Temple and Schur bounds for Cr₂Ni as a triangle

Sites 1, 3 are Cr³⁺ (s = 3/2); site 2 is Ni²⁺ (s = 1). H = Σ J Sᵢ·Sⱼ over 3 bonds (model values, cm⁻¹):
J = 12 on 1–3
J = 10 on 2–3
J = 6 on 1–2
Bound E(S), the lowest energy of total spin S, and find the ground state's spin.

Bounds are rounded outwards (lower ones down, upper ones up), and the terms of Schur's sum are rounded up. Errors and differences come from the printed numbers.

With S(…) summing spins, H is H₀ = 6 S₁·S₂ + 12 S(1,2)·S₃ plus V = −2 S₂·S₃. If S(1,2) has spin a, H₀ has Kambe's levels ε = −3 a(a+1) + 6 S(S+1) − 39.75. Also −2 S₂·S₃ ≥ −2×1×(3/2) = −3.

By Weyl, a sector's nth level is at least its nth ε − 3; ρ is this bound for n = 2. Its first Kambe state has ⟨H⟩ = η ≥ E, where each bond of V adds J × projection factors × the dot product of the groups it joins. V's squared elements w to other states follow from 6j symbols, and only nonzero ones are listed. Temple gives E ≥ η − Σw/(ρ − η) if η < ρ. The Schur complement gives E ≥ L if L < ρ and Σ w/(ε − 3 − L) ≤ η − L.

S = 1, 3 multiplets: a = 5/2 at ε = −54, 3/2 at −39, 1/2 at −30.
  η = −54 − 2×(2/5)×(−21/4) = −49.8, and ρ = −42.
  To a = 3/2 at −39: w = 2²×27/50 = 2.16
  Temple: E ≥ −49.8 − 2.16/7.8 ≥ −50.077.
  Schur: L = −50.068 works, as 2.16/8.068 ≤ 0.26773 ≤ 0.268.

S = 0, 1 multiplet: a = 3/2 at ε = −51.
  η = −51 − 2×(4/15)×(−15/4) = −49, which is E.

Diagonalization certifies −49.97791 ≤ E(1) ≤ −49.97790. Errors from that upper end, relative to η − E ≈ −49.8 + 49.9779 = 0.1779, with Schur and Ritz keeping the lowest Kambe states exactly:
  Weyl: ≥ −57 (3947%)
  Temple: ≥ −50.077 (56%)
  1 state: ≥ −50.068 (51%), ≤ −49.8 (100%)
  2 states: ≥ −49.97826 (0.20%), ≤ −49.9736 (2.4%)
With the true second level, about −38.198, in place of ρ, Temple's formula would give −49.8 − 2.16/11.602 ≈ −49.9862, an error of 4.7%.

For other spins Weyl gives E(2) ≥ −33 from a = 5/2, E(3) ≥ 3 from a = 5/2, E(4) ≥ 51 from a = 5/2. So S = 1 is lowest, by between −49 + 49.9779 = 0.9779 and −49 + 49.97791 = 0.97791 cm⁻¹.